Gap of a valence-bond solid of spins 2, 3/2 and 5/2

An infinite chain repeats the sites A, B, C, D, of spins 2, 3/2, 2, 5/2. H = Σhᵢ has P(7/2) on AB, P(5/2) + P(7/2) on BC, P(7/2) + P(9/2) on CD and P(5/2) + P(7/2) + P(9/2) on DA, where P(J) projects two neighbours on total spin J. Bound the bulk gap Δ.

All bounds are rounded outwards (lower ones down, upper ones up). The percentage width comes from the printed bounds, as does the percentage after “at least”, which is rounded down.

The ground state Ω has n = 1, 2, 2, 3 spin-½ singlets on AB, BC, CD, DA, which caps J at 5/2, 3/2, 5/2, 3/2, and is unique by the AKLT argument. With x = Sᵢ·Sᵢ₊₁:
AB: J = 1/2, 3/2, 5/2, 7/2 has x = −9/2, −3, −1/2, 3, so h = (2x + 9)(x + 3)(2x + 1)/630
BC: J = 1/2, 3/2, 5/2, 7/2 has x = −9/2, −3, −1/2, 3, so h = −(2x + 9)(x + 3)(x − 4)/90
CD: J = 1/2, 3/2, 5/2, 7/2, 9/2 has x = −7, −11/2, −3, 1/2, 5, so h = −(x + 7)(2x + 11)(x + 3)(6x − 35)/10080
DA: J = 1/2, 3/2, 5/2, 7/2, 9/2 has x = −7, −11/2, −3, 1/2, 5, so h = (x + 7)(2x + 11)(6x² − 41x + 75)/5040

Upper bounds. The single mode ΣuᵢSᵢᶻΩ is orthogonal to Ω. Sᵢᶻ raises a bond's total spin J by at most 1, so the bond costs K|uᵢ − uᵢ₊₁|², with K the product of the top J's probability, the mean squared matrix element and the first penalty. Correlations are ⟨SᵢᶻSⱼᶻ⟩ = (Sᵢ+1)(Sⱼ+1)/3 times −n/(n+2) for each bond between.
bond | J: probability | squared element | K | −n/(n+2)
AB | 1/2: 1/4, 3/2: 2/5, 5/2: 7/20 | 5/2 → 7/2: 8/21 | 2/15 | −1/3
BC | 1/2: 1/2, 3/2: 1/2 | 3/2 → 5/2: 7/10 | 7/20 | −1/2
CD | 1/2: 3/10, 3/2: 21/50, 5/2: 7/25 | 5/2 → 7/2: 6/7 | 6/25 | −1/2
DA | 1/2: 8/15, 3/2: 7/15 | 3/2 → 5/2: 6/5 | 14/25 | −3/5
For uᵢ = (−1)ⁱ a cell has energy 77/15 and squared norm 576/19, so Δ ≤ 1463/8640. Optimizing a plane wave that alters Ω's matrix-product tensors on 1, 2, 3 sites (23, 107, 434 parameters, 0.7 s) gives Δ ≤ 0.160, 0.130, 0.127 at a phase per cell of 0. On 2 sites, waves with Sᶻ = 0, 1, 2 give 0.130, 0.130, 0.355.

On three sites the penalized spins of the two bonds overlap by 6j symbols. The lowest sectors of h₁ + h₂ with several states in which both bonds can be penalized:
sites | total spin | bond spins | overlaps | least nonzero level
ABC | 3/2 | 7/2 × 5/2,7/2 | [[4√3/35,1/35]] | 4/5
ABC | 5/2 | 7/2 × 5/2,7/2 | [[9√3/35,4/35]] | (E − 1)(175E² − 350E + 138) = 0, E = (35 − √259)/35
ABC | 7/2 | 7/2 × 5/2,7/2 | [[2√6/7,2/7]] | (E − 1)(7E² − 14E + 3) = 0, E = (7 − 2√7)/7
BCD | 2 | 5/2,7/2 × 7/2 | [[9√3/35], [4/35]] | (E − 1)(175E² − 350E + 138) = 0, E = (35 − √259)/35
BCD | 3 | 5/2,7/2 × 7/2,9/2 | [[19√15/105,√30/21], [4√3/21,√6/42]] | 490E⁴ − 1960E³ + 2611E² − 1302E + 162 = 0, E = 0.1825
BCD | 4 | 5/2,7/2 × 7/2,9/2 | [[5√5/21,√154/21], [4√11/21,√70/42]] | (E − 2)(14E² − 28E + 13) = 0, E = (14 − √14)/14
CDA | 3/2 | 7/2 × 5/2,7/2 | [[9√3/35,4/35]] | (E − 1)(175E² − 350E + 138) = 0, E = (35 − √259)/35
CDA | 5/2 | 7/2,9/2 × 5/2,7/2,9/2 | [[2√3/5,17/45,2√5/63], [√15/14,2√5/63,1/126]] | (E − 1)(35E² − 43E + 6)(35E² − 97E + 60) = 0, E = (43 − √1009)/70
CDA | 7/2 | 7/2,9/2 × 5/2,7/2,9/2 | [[√6/6,2/3,√110/42], [√165/21,√110/42,1/21]] | (E − 1)(E − 2)(98E² − 196E + 87) = 0, E = (14 − √22)/14
DAB | 1 | 5/2 × 7/2 | [[1/√35]] | 35E² − 70E + 34 = 0, E = (35 − √35)/35
DAB | 2 | 5/2,7/2 × 7/2 | [[9√3/35], [4/35]] | (E − 1)(175E² − 350E + 138) = 0, E = (35 − √259)/35
DAB | 3 | 5/2,7/2,9/2 × 7/2 | [[9√30/70], [4√3/21], [√6/42]] | (E − 1)²(245E² − 490E + 96) = 0, E = (35 − √745)/35
Over all sectors, listed or not, the nonzero levels are at least 0.244 on ABC; 0.1824 on BCD; 0.1605 on CDA; 0.2201 on DAB. As H² ≥ Σ(hᵢ + hᵢ₊₁)² − Σhᵢ², and h² is at most its largest weight times h, H² ≥ γH holds with γ, set by CD, equal to 0.1824 + 0.1605 − 1, which is not positive.

Lower bounds. Let εₘ be the least nonzero level of m consecutive terms with open ends. Terms more than 1 apart commute, so their products are ≥ 0, and ‖h‖ ≤ 1. Squaring the block and adding its translates, as Knabe did, then gives Δ ≥ (mεₘ − 1)/(m − 1), which no length below makes positive. Gosset and Mozgunov's weights j(m + 1 − j) on the terms give (35/32)(ε₅ − 1/7) at m = 5. More flexibly, a semidefinite program makes Σᵢⱼhᵢhⱼ/(m − |i − j|) − γΣhᵢ/m + Y⊗1 − 1⊗Y ≥ 0 on the block, where Y acts on the excited states of m − 1 terms, within each total spin. Over all translates Y cancels and only distant products are missing, so H² ≥ γH and Δ ≥ γ.
m | largest matrix | εₘ ≥ | its total spin and sites | Gosset–Mozgunov | unknowns in Y | γ | seconds
2 | 5 | 0.1605 | 5/2, CDA | none | 8 | fails (≈ −0.60) | 0.07
3 | 16 | 0.1529 | 1, BCDA | none | 124 | 0.0194 | 0.3
4 | 72 | 0.1460 | 5/2, BCDAB | none | 1959 | 0.116 | 4
5 | 312 | 0.1490 | 1/2, ABCDAB | 0.00671 | – | not run | 1

What mattered at m = 4. Each version of that inequality is limited by a worst block state (uncertified), whose products at distance 0, 1, … add up to about the best γ, in units of its energy. With Y = 0 it has 31, 46, 17, 6% of its energy on successive terms, whereas Y forces equal shares, on average over where the block starts.
version | % of its energy in the leading parts of h | products by distance | γ
Y = 0 | DA(5/2): 40, CD(7/2): 30, AB(7/2): 17, DA(7/2): 6, the rest: 7 | 1.000, −1.190, 0.119, 0.002 | none
no products beyond distance 1 | CD(7/2): 29, DA(5/2): 22, BC(5/2): 20, AB(7/2): 19, the rest: 10 | 1.000, −1.172 | none
full | CD(7/2): 33, DA(5/2): 25, BC(5/2): 20, AB(7/2): 17, the rest: 5 | 1.000, −1.033, 0.144, 0.005 | 0.116

So 0.116 ≤ Δ ≤ 0.127, a width of 8.7% of the upper bound. The bound from the best explicit u above is too high by at least 33%.